Gap of a frustration-free condensate with 3 modes

N bosons with annihilators a, b, c have the Hamiltonian H/N, where H = B₁†B₁ + B₂†B₂ + B₃†B₃ + B₄†B₄ and
B₁ = a² − b²
B₂ = 2ab − ac
B₃ = ac − bc
B₄ = 2b² − bc
Bound the least nonzero level Δ as N → ∞.

All bounds are rounded outwards (lower ones down, upper ones up). The percentage width comes from the printed bounds.

H is a sum of positive terms hᵢⱼ, one for each pair of particles. On monomials in the creation operators it acts by differentiation, and is an integer matrix. Two particles: H = [[2,0,0,−2,0], [0,4,−2,0,0], [0,−2,2,0,−1], [−2,0,0,10,−2], [0,0,−1,−4,2]] on a²,ab,ac,b²,bc; and H = 0 on any other pair. So a pair term has norm at most 11.301.

Upper bounds. A condensate φ on which every B vanishes has zero energy. Move one boson to an eigenvector of the weighted sum of ∇B∇Bᵀ/|φ|². That state is an eigenstate of H/N up to an error of order 1/√N, so each nonzero eigenvalue x is at least Δ. For example, by amplitudes a:b:c,
0:0:1 has [[2,−1,0], [−1,2,0], [0,0,0]], x(x − 1)(x − 3) = 0, so Δ ≤ 1.
1:1:2 has [[4,−4,0], [−4,8,−2], [0,−2,1]]/3, x(3x² − 13x + 8) = 0, so Δ ≤ (13 − √73)/6 ≤ 0.7427.

Lower bounds. H² sums products of pair terms that coincide (≥ 0), share one particle (T) or are disjoint (R ≥ 0). If T + tR ≥ κH for n particles and some fixed t, averaging over the n-subsets of N particles gives T + tR(n − 3)/(N − 3) ≥ κH(N − 2)/(n − 2). For large N the left side is at most H², so Δ ≥ κ/(n − 2). For n = 3, κ is the least generalized eigenvalue away from the zero mode. On the class of connected states on which H acts:
a³,a²b,a²c,ab²,abc,ac²,b³,b²c,bc²: H = [[6,0,0,−2,0,0,0,0,0], [0,10,−4,0,0,0,−6,0,0], [0,−4,6,0,−1,0,0,−2,0], [−6,0,0,18,−4,0,0,0,0], [0,0,−2,−8,8,−4,0,−2,0], [0,0,0,0,−2,4,0,0,−2], [0,−2,0,0,0,0,30,−4,0], [0,0,−2,0,−1,0,−12,14,−4], [0,0,0,0,0,−2,0,−4,4]], T = [[24,0,0,−24,4,0,0,0,0], [0,80,−40,0,2,0,−168,24,0], [0,−40,32,4,−8,4,48,−14,0], [−72,0,4,216,−68,16,0,4,0], [24,4,−16,−136,66,−24,12,−32,12], [0,0,4,16,−12,10,0,8,−8], [0,−56,16,0,2,0,624,−128,16], [0,24,−14,4,−16,8,−384,128,−24], [0,0,0,0,6,−8,48,−24,10]], κ = −0.3020
That proves nothing.

Lower bounds on Δ as n grows. Knabe's version uses only the n-particle gap ε and the pair term's norm, and the other columns are κ/(n − 2):
n | largest matrix | gap ε of H ≥ | Knabe (ε − 11.301)/(n − 2) | t = 0 | t = 1 | t = 100 | seconds
3 | 9 | 3.032 | none | fails (≈ −0.30) | fails (≈ −0.30) | fails (≈ −0.30) | 0.01
4 | 14 | 3.646 | none | fails (≈ −0.21) | fails (≈ −0.19) | fails (≈ −0.083) | 0.01
5 | 20 | 4.03 | none | fails (≈ −0.16) | fails (≈ −0.12) | 0.0417 | 0.02
7 | 35 | 4.692 | none | fails (≈ −0.10) | fails (≈ −0.030) | 0.249 | 0.02
10 | 65 | 5.757 | none | fails (≈ −0.051) | 0.0708 | 0.475 | 0.04
15 | 135 | 8.049 | none | fails (≈ −0.0090) | 0.200 | 0.669 | 0.08
25 | 350 | 14.64 | 0.145 | 0.0286 | 0.402 | 0.7369 | 1

So 0.7369 ≤ Δ ≤ 0.7427, a width of 0.78% of the upper bound. A worst state (uncertified) at n = 25, t = 100 has mean composition 18:16:66%, against 17:17:67% (100% in all before rounding) for the best condensate above.